Delsarte–Yudin and Cohn–Woo three-point bounds for 18 particles on the sphere S² with the long-range repulsion −√r

N = 18 classical particles lie on the unit sphere in ℝ³, and r is the chord between two. The energy E sums −√r over all 153 pairs, and E₀ is its minimum.

Bounds are rounded outwards (lower ones down, upper ones up). The percentages that pairs and triples leave or close come from the printed bounds, and shares of the slack are rounded so that they add up.

With t = x·y = 1 − r²/2, a pair has f(t) = −(2 − 2t)^(1/4). The zonal polynomials of S² are P₁ = t, P₂ = (3t² − 1)/2, P₃ = (5t³ − 3t)/2, P₄ = (35t⁴ − 30t² + 3)/8, P₅ = (63t⁵ − 70t³ + 15t)/8, P₆ = (231t⁶ − 315t⁴ + 105t² − 5)/16, P₇ = (429t⁷ − 693t⁵ + 315t³ − 35t)/16, … By the addition theorem, each structure factor S_k = 1 + (1/9) Σ_pairs P_k(t) is a sum of squares. For h = Σ c_k P_k,
E = 162 c₀ − 9 h(1) + Σ_pairs (f − h) + 9 Σ_(k≥1) c_k S_k,
so E₀ ≥ 162 c₀ − 9 h(1) if h ≤ f and c₁, c₂, … ≥ 0.

Where should h touch f? The uniform moments are ⟨t^j⟩ = 0, 1/3, 0, 1/5, 0, 1/7, 0, … If S₁ to S_m vanished, a particle's 17 partners would have Σ t^j = 18⟨t^j⟩ − 1 = −1, 5, −1, 13/5, −1, 11/7, −1, … up to j = m. Rule m, the Gauss or Radau quadrature for these sums, puts w partners at each root t of a polynomial. As f's derivatives are nonnegative, its Hermite interpolant there is an h ≤ f. Each has c_k ≥ 0, and proves E₀ ≥ 9 Σ w f. The last column is the rule's own 1 + Σ w P_(m+1)(t), which no real configuration can make negative. All entries are calculated from the unrounded t and w.
m | polynomial | t (w) | f(t) | lower bound | S_(m+1)
1 | 17t + 1 | −1/17 (17) | −1.206 | −184.57 | −7.4
2 | (t + 1)(4t − 1) | −1 (4.2), 1/4 (12.8) | −1.414, −1.107 | −180.95 | −7.5
3 | 7t² + t − 2 | −0.611 (8.3), 0.468 (8.7) | −1.340, −1.016 | −179.610 | −4.5
4 | (t + 1)(5t² − t − 1) | −1 (1.8), −0.358 (8.39), 0.558 (6.81) | −1.414, −1.284, −0.9695 | −179.260 | −3.8
5 | 15t³ + 5t² − 7t − 1 | −0.809 (4.26), −0.135 (7.15), 0.610 (5.59) | −1.379, −1.227, −0.9396 | −179.1347 | −1.3
6 | (t + 1)(35t³ + 5t² − 15t − 1) | −1 (0.75), −0.698 (4.46), −0.066 (6.48), 0.621 (5.3) | −1.414, −1.358, −1.208, −0.9330 | −179.1180 | 2.1
At m = 7, 35t⁴ + 70t³ − 30t − 3 has a root outside (−1, 1). Rule 6 has S₈ = 6.0, S₉ = −1.8, S₁₀ = −0.20, S₁₁ = 0.53, S₁₂ = 0.90. Imposing S_k ≥ 0 up to k = 22 gives −179.1144.

For an explicit h of degree 6, round the nodes to −1, −0.7, −0.7, −0.1, −0.1, 0.6, 0.6 (doubled where h is tangent). Calculated unrounded and shown to 6 decimals, f's divided differences are
order 0: −1.414214, −1.357906, −1.357906, −1.217883, −1.217883, −0.945742, −0.945742
order 1: 0.187692, 0.199692, 0.233371, 0.276792, 0.388774, 0.591089
order 2: 0.040001, 0.056132, 0.072367, 0.159975, 0.289021
order 3: 0.017923, 0.027059, 0.06739, 0.184352
order 4: 0.010151, 0.031024, 0.089971
order 5: 0.013046, 0.045343
order 6: 0.020186
h = −1.414214 + 0.187692(t + 1) + 0.040001(t + 1)(t + 0.7) + 0.017923(t + 1)(t + 0.7)² + 0.010151(t + 1)(t + 0.7)²(t + 0.1) + 0.013046(t + 1)(t + 0.7)²(t + 0.1)² + 0.020186(t + 1)(t + 0.7)²(t + 0.1)²(t − 0.6)
= −1.189237 + 0.296669t + 0.107831t² + 0.06353t³ + 0.060623t⁴ + 0.053418t⁵ + 0.020186t⁶
= −1.138285 + 0.35768 P₁ + 0.116141 P₂ + 0.049153 P₃ + 0.020148 P₄ + 0.006783 P₅ + 0.001398 P₆.
Here f − h = (t + 1)(t + 0.7)²(t + 0.1)²(t − 0.6)² f⁽⁷⁾(ξ)/5040 ≥ 0, h(1) = −0.58698 and E₀ ≥ −179.120.

Could real particles follow rule 6? Call its shells A, B, C, D. The polynomials ℓ_a = Σ ℓ_ak P_k that are 1 on shell a and 0 on the others are −0.0417 − 0.375 P₁ − 0.2083 P₂ − 0.875 P₃, 0.4262 + 0.0151 P₁ + 1.1775 P₂ + 1.5886 P₃, 0.184 − 0.5997 P₁ − 1.7695 P₂ − 0.9858 P₃, 0.4315 + 0.9596 P₁ + 0.8003 P₂ + 0.2722 P₃. Sums of their products would be uniform averages, so a pair in shell c, at t, would carry 18 Σ ℓ_ak ℓ_bk P_k(t)/n_k − ℓ_a(1)δ_bc − ℓ_b(1)δ_ac triangles with the other sides a and b, where n_k = 1, 3, 5, 7 counts harmonics. The table uses the unrounded t and ℓ, and takes each triangle on one of its sides.
ab on c | Gram determinant | count
AA on A | −4 | 0.375
AB on A | −2.884 | −0.802
AC on A | −1.136 | 0.793
AD on A | −0.144 | −0.616
BB on A | −1.95 | 1.771
BC on A | −0.584 | −2.008
BD on A | −0.006 | 5.504
CC on A | −0.017 | 7.225
CD on A | −0.308 | 0.473
DD on A | −1.543 | −0.058
BB on B | −1.143 | −0.717
BC on B | −0.043 | 2.096
BD on B | 0.245 | 1.788
CC on B | 0.498 | 2.199
CD on B | 0.18 | 2.526
DD on B | −0.798 | 0.064
CC on C | 0.986 | 1.492
CD on C | 0.611 | 1.641
DD on C | 0.173 | 1.868
DD on D | 0.322 | 1.974
The count is negative for AB on A, AD on A, BC on A, DD on A and BB on B. The count is positive, although a negative determinant forbids the triangle, for AA on A, AC on A, BB on A, BD on A, CC on A, CD on A, BC on B and DD on B.

For three distinct particles x, y, z let u = x·y, v = x·z, p = y·z − uv and q = (1 − u²)(1 − v²). The zonal polynomials of the azimuths about x become Q₀ = 1, Q₁ = p, Q₂ = 2p² − q, Q₃ = 4p³ − 3pq, Q₄ = 8p⁴ − 8p²q + q², Q₅ = 16p⁵ − 20p³q + 5pq², … Averaged over triples, M_k[i, j] = 16⟨u^i v^j Q_k⟩ + ⟨u^(i+j) (1 − u²)^k⟩ is positive semidefinite, by the same addition theorem, and the Gram determinant requires q ≥ p². A semidefinite program adds this up to total degree D, and interval arithmetic verifies its bound.
D | moments | nearest shells t (w) with w > 0.06, uncertified | lower bound | seconds
12 | 101 | …, −0.3 (0.4), −0.2 (3.1), 0.04 (3.6), 0.58 (0.5), 0.63 (4.7) | −179.1139 | 0.7
14 | 146 | …, −0.24 (3), 0.01 (3.9), 0.36 (0.3), 0.61 (3.8), 0.67 (1.3) | −179.11011 | 2.4
16 | 203 | …, −0.19 (3.3), 0.04 (3.1), 0.48 (0.7), 0.63 (4), 0.69 (0.6) | −179.10753 | 7.5

The best of 1000 numerical descents has, numerically, the point group D4d, 3 kinds of site (8 + 8 + 2) and the Delaunay coordinations 4 (×2), 5 (×8), 6 (×8), with t from −1 to 0.675. Its verified energy gives −179.10753 ≤ E₀ ≤ −179.10242. Random positions average −173.100, so the correlation energy (the amount that the upper bound saves) is 6.002. Pairs alone leave 0.20% of the correlation energy. Triples close 4.2% of that at D = 12, 35.8% at D = 14 and 57.3% at D = 16, leaving 0.085%.

At D = 14 the gain over pairs (uncertified) falls to 93% without q ≥ p², 92% without M₀, under 1% without M₁, 26% without M₂, 26% without M₃, 93% without M₄ and 93% without M₅. These tests don't cover the other constraints. At D = 16, S₁ to S₁₀ are 0, 0.00029, 0, 0.0014, 0, 0.051, 3.2, 3.0, 0.46, 0 in the relaxed optimum (where 0 means under 10⁻⁴) and 0, 3.2×10⁻⁶, 0, 0.0074, 0.0015, 0.070, 3.5, 2.1, 0.55, 0.69 in the trial. On the trial, the certificate's slack comes from penalized triangles (61%), the S_k (19%), M₁ (7%) and smaller terms (13%). No pair's slack can exceed the gap, so interval bounds on it show that a ground state has every r ≥ 0.39.